Making a bootstrap see the offset charge of a loop of three Josephson junctions

Superconducting islands 1 and 2 and the ground, 0, are joined by the junctions 1–0, 1–2 (two pairs at a time) and 2–0 (area 0.5). A junction of the default area, 1, has capacitance C and Josephson energy 3, in units of e²/2C. H = 4(n − g)ᵀc⁻¹(n − g) + V, where c is the capacitance matrix in units of C, nⱼ = −i ∂/∂φⱼ counts Cooper pairs, with no cut-off, the offset charges are g = (0.5, 0.25), and
  V = −3 cos φ₁ − 1.5 cos φ₂ − 3 cos(2φ₁ − 2φ₂).
Bound the ground energy E₀.

Bounds, including those on ε and the shift, are rounded outwards (lower ones down, upper ones up). Gaps and percentages come from the printed numbers.

Here c = [2, −1; −1, 1.5], so the charging energy at g = 0 is 3n₁² + 4n₁n₂ + 4n₂². With the offsets it is 3n₁² + 4n₁n₂ + 4n₂² − 4n₁ − 4n₂ + 1.5. With uⱼ = exp(iφⱼ), n − g has the same commutators as n, so squares alone can't prove more than the ground energy at g = 0. But charges are integers, which makes each of these products P nonnegative:
  n₁(n₁ − 1), n₂(n₂ − 1), (n₁ + n₂)(n₁ + n₂ − 1), (n₁ − n₂)(n₁ − n₂ − 1)

The bound that ignores the offset is min ε, where ε is the local energy of any exp F at g = 0. Take
  F = 0.53 cos φ₁ + 0.25 cos φ₂ + 0.21 cos(2φ₁ − 2φ₂)
  ∂₁F = −0.53 sin φ₁ − 0.42 sin(2φ₁ − 2φ₂)
  ∂₂F = −0.25 sin φ₂ + 0.42 sin(2φ₁ − 2φ₂)
  ε = −0.81095 − 1.41 cos φ₁ − 0.5 cos φ₂ + 0.42135 cos 2φ₁ + 0.265 cos(φ₁ + φ₂) − 0.265 cos(φ₁ − φ₂) + 0.125 cos 2φ₂ − 0.21 cos(2φ₁ − φ₂) − 0.2226 cos(φ₁ − 2φ₂) − 0.48 cos(2φ₁ − 2φ₂) + 0.2226 cos(3φ₁ − 2φ₂) + 0.21 cos(2φ₁ − 3φ₂) + 0.2646 cos(4φ₁ − 4φ₂)
A sum of squares proves ε ≥ −2.9, so E₀ ≥ −2.9. On the charge states (0, 0), (0, 1), (1, 0), (1, 1), (2, 0),
  H = [1.5, −0.75, −1.5, 0, 0; −0.75, 1.5, 0, −1.5, 0; −1.5, 0, 0.5, −0.75, −1.5; 0, −1.5, −0.75, 4.5, 0; 0, 0, −1.5, 0, 5.5],
and the vector (0.69, 0.34, 1, 0.23, 0.23) gives E₀ ≤ −1.04.

Level L imposes ⟨O†O⟩ ≥ 0 on products of up to L of V's exponentials, or up to L − 1 and one charge, and ⟨O†PO⟩ ≥ 0 on products of up to L − 1. The duals are checked exactly. The gap is the distance to the best upper bound, relative to the shift E₀(g) − E₀(0) ≈ 0.106.

L | free moments | lower bound without P | with P | gap | seconds
1 | 23 | −2.96 | −2.96 | 11 | 0.02
2 | 138 | −1.9792 | −1.9206 | 0.86 | 0.5

A trial state with all |nⱼ| ≤ 15 gives E₀ ≤ −1.829. At g = 0, the last bound without P and a similar trial state put E₀(0) in [−1.9792, −1.9357], so the shift lies in [0.015, 0.151]. At level 2 the heaviest term with P is about 0.82 O†PO, with P = (n₁ + n₂)(n₁ + n₂ − 1) and O ≈ 1 − 0.2u₁ − 0.1u₂ − 0.1u₂⁻¹ − 0.2u₁⁻¹, rounded to tenths and without any smaller terms.

kept at level 2 (selected cases) | lower bound | part of the full gain
no P | −1.9792 | 0%
only ⟨P⟩ ≥ 0 | −1.9792 | 0%
only single islands' P | −1.9361 | 73.5%
only P = n₁(n₁ − 1) | −1.9635 | 26.8%
only P = n₂(n₂ − 1) | −1.9411 | 65.0%
only P = (n₁ + n₂)(n₁ + n₂ − 1) | −1.9624 | 28.7%
everything | −1.9206 | 100%

The last optimum without P has ⟨n⟩ = g, and its least ⟨P⟩ is ⟨n₂(n₂ − 1)⟩ = 0.10, so ⟨P⟩ ≥ 0 by itself doesn't exclude it.

As the first offset varies, with the products P shifted to follow it:

g₁ | E₀, from level 2 and a trial state
0 | [−1.932, −1.853]
0.2 | [−1.894, −1.826]
0.4 | [−1.901, −1.819]
0.6 | [−1.938, −1.843]
0.8 | [−1.942, −1.863]